Weighted clusters for the mixed-spin (1, 1/2) Heisenberg model on a 4/9-depleted simple cubic lattice, J = (1, 1, 1, 1)

Spins 1 (A sites) and 1/2 (B and C sites) sit on an infinite simple cubic lattice with 4/9 of its sites removed. Its 3D cell has five sites (A1, A2, B1, B2, C), and B1(−1,0,0) is B1 shifted by (−1,0,0) cells. Each cell's nine bonds form four symmetry classes:
class 1, J₁ = 1: A1–B1, A1–B1(−1,0,0), A2–B2, A2–B2(−1,0,0) (making chains)
class 2, J₂ = 1: B1–B2, B1–B2(−1,0,0) (making chains)
class 3, J₃ = 1: A1–C(0,−1,−1), A2–C (making three-site paths)
class 4, J₄ = 1: A1–A2(0,−1,0) (making dimers)
H = Σ J Sᵢ·Sⱼ counts each bond once, with ħ = 1. Bound the ground-state energy per site, e.

Bounds are rounded outwards (lower ones down, upper ones up). Unless stated otherwise, gaps and percentages come from the printed numbers.

Let c₁, c₂, c₃, c₄ be the means of ⟨S·S⟩ over each class. Then e = 0.8 c₁ + 0.4 c₂ + 0.4 c₃ + 0.2 c₄. Adding angular momenta shows 2c₃ ≥ −3/2 on a two-arm star (C, A2, A1(0,1,1)), 2c₁ + 2c₂ ≥ −2 on a four-arm star (B1, B2, B2(−1,0,0), A1, A1(1,0,0)) and 2c₁ + c₃ + c₄ ≥ −7/2 on a four-arm star (A1, B1, B1(−1,0,0), C(0,−1,−1), A2(0,−1,0)). Multiplying by 0.1, 0.2 and 0.2 and summing gives e ≥ −1.2500.

Any state bounds e from above. These repeat a unit along the given cell vectors, perhaps with commuting or disjoint gates on top, so that interval arithmetic can evaluate them on the infinite lattice.
optimized unit | repeated by | e ≤
ten unentangled spins | (1,0,0) (1,−1,−2) (0,1,0) | −0.9 + 10⁻⁶
ten spins with 18 commuting gates exp(−iθSᶻSᶻ), one a bond, in local axes | (1,0,0) (1,−1,−2) (0,1,0) | −1.0899
one 10-site cluster | (1,0,0) (1,−1,−2) (0,1,0) | −1.0392
one 10-site cluster joined by two 3-site and two 2-site gates | (1,0,0) (1,−1,−2) (0,1,0) | −1.0986

For Anderson's cluster bound, spread one cell's total couplings, 4 for c₁, 2 for c₂, 2 for c₃ and 1 for c₄, over the matching terms in a cluster, to make an operator W. Averaged over its symmetry copies, ⟨W⟩ = 5e in the ground state, so e ≥ λ/5 for its lowest eigenvalue λ. The weights can be tuned, and other terms added with weights that cancel over equivalent places, since neither changes that average. These are five of 38 clusters tried with tuned weights, each the best trade-off of bound and simplicity in its size range, except V, picked as a weaker contrast:
I, A1 with its four neighbours and three further sites: A1, A2(0,−1,0), C(0,−1,−1), B1, B1(−1,0,0), B2(−1,0,0), B2, B2(−2,0,0)
II, B1 with its four neighbours and three further sites: B1, B2, B2(−1,0,0), A2, A1(0,1,0), C, A1, A1(1,0,0)
III, a square with six of its eight neighbours and one further site: A1, B1, B2(−1,0,0), B1(−1,0,0), A2(0,−1,0), C(0,−1,−1), A2, A2(−1,0,0), B2, B2(−2,0,0), C(0,−1,0)
IV, a square with six of its eight neighbours and two further sites: A1, B1, B2(−1,0,0), B1(−1,0,0), A2(0,−1,0), C(0,−1,−1), A2(0,−1,−1), A2, A2(−1,0,0), B2, B2(−2,0,0), C(0,−1,0)
V, a class-4 bond with its six neighbours and four further sites: A1, A2(0,−1,0), C(0,−1,0), C(0,−1,−1), B1, B1(−1,0,0), B2(0,−1,0), B2(−1,−1,0), B2, B1(1,−1,0), B1(−1,−1,0), B2(−2,0,0)

The table has certified lower bounds on e, with the number of free weights in brackets. The gap is from a row's best bound to the best trial state's energy, relative to that energy's magnitude, 1.0986.
cluster | sites | bonds by class | equal weights | tuned weights | added pair terms | added four-site terms | gap | seconds
I | 8 | 2+4+1+1 | −1.2851 | −1.2851 (1) | −1.2847 (2) | none free | 17% | 0.1
II | 8 | 4+2+1+1 | −1.2494 | −1.2459 (1) | −1.2315 (2) | none free | 12% | 0.2
III | 11 | 6+4+2+1 | −1.3088 | −1.2394 (4) | −1.2264 (8) | −1.2253 (26) | 12% | 3
IV | 12 | 6+4+3+1 | −1.3058 | −1.2220 (5) | −1.2101 (9) | not run | 10% | 19
V | 12 | 4+4+2+1 | −1.2778 | none free | none free | none free | 16% | 0.2
On IV, tuned weights close 40% of the gap from −1.3058 and added pair terms 5.7%. The 11 sites of III beat the 12 of V by 0.0525.

Number the sites of IV from 1 to 12. Each row's terms share its weight evenly.
for | terms | equal weight | mean in a ground state of that W | tuned weight
c₁ | 1–2, 1–4 | 4/3 | −0.654 | 2.3
c₁ | 3–8, 3–9 | 4/3 | −0.668 | 1.7
c₁ | 8–10, 9–11 | 4/3 | −0.917 | 0
c₂ | 2–3, 3–4 | 1 | −0.264 | 1.8
c₂ | 2–10, 4–11 | 1 | −0.272 | 0.2
c₃ | 1–6 | 2/3 | −0.469 | 1.4
c₃ | 5–12 | 2/3 | −0.894 | 0.2
c₃ | 6–7 | 2/3 | −0.915 | 0.4
c₄ | 1–5 | 1 | −1.488 | 1
Equal weights let c₁ be −0.917 on 8–10 but −0.654 on the equivalent 1–2. Tuning gives these two terms the weights 0 and 1.2, and both means become −0.685 in a mixture of the tuned W's lowest states. For total Sᶻ = 1/2, 3/2, 5/2, 7/2, 9/2, W's lowest levels are −6.1122, −6.0872, −6.0411, −5.9376, −5.7330, and no other sector goes below the least of them. With these rounded weights, interval Cholesky factorization proves W ≥ −6.1123, so e ≥ −1.2225. The table's −1.2220 comes from a separate certificate, with the weights tuned to seven decimals.

That optimum still tells apart operators that the lattice makes equivalent. Added terms equalize the sets (a) and (b) in turn, each the best of up to four tried, using two of the four further free weights.
set | added terms | mean just before its turn | weight
(a) | S·S on 1–3 | 0.342 | −0.86
(a) | S·S on 2–8, 4–9 | 0.434 | 0.86
(b) | S·S on 1–12 | 0.461 | −0.3
(b) | S·S on 5–6 | 0.479 | 0.3
The nine earlier weights are now 1.81, 2.15, 0.04, 1.75, 0.25, 1.52, 0.03, 0.45, 1. With this rounding, W ≥ −6.0505, so e ≥ −1.2101, a gain of 0.0124. With unrounded weights, the two steps bring 96% and 4% of the gain.

So −1.2101 ≤ e ≤ −1.0986, which is 0.1986 to 0.3101 below the unentangled state's −0.9. Quantum Monte Carlo on 1200 sites at temperature 1/20 gives an uncertified −1.1253 ± 0.0002, 76% of the way from the lower bound to the upper.
uncertified mean | optimum of cluster IV | best trial state | difference × coefficient in e
c₁ | −0.6677 | −0.6218 | 0.0367
c₂ | −0.2759 | −0.1978 | 0.0312
c₃ | −0.7241 | −0.6605 | 0.0254
c₄ | −1.3793 | −1.2896 | 0.0179
The last column adds up to 0.1112, which differs from cluster IV's gap of 0.1115 owing to rounding.

Retuning cluster III, without added terms, at other values of J₃ gives these bounds, beside its uncertified means:
J₃ | e ≥ | c₁ | c₂ | c₃ | c₄
0.25 | −1.0223 | −0.69 | −0.29 | −0.54 | −1.52
0.5 | −1.0843 | −0.68 | −0.29 | −0.69 | −1.42
0.75 | −1.1581 | −0.68 | −0.30 | −0.78 | −1.32
1.25 | −1.3254 | −0.66 | −0.31 | −0.88 | −1.18
1.5 | −1.4146 | −0.65 | −0.31 | −0.90 | −1.12
2 | −1.5991 | −0.64 | −0.32 | −0.94 | −1.05
Used as a trial state at another J₃, the original ground state has energy e + (0.4 c₃)(J₃ − 1), which can't be below that row's bound. Since e ≤ −1.0986, J₃ = 0.25 gives c₃ ≤ (−1.0223 + 1.0986)/(−0.3) ≤ −0.254.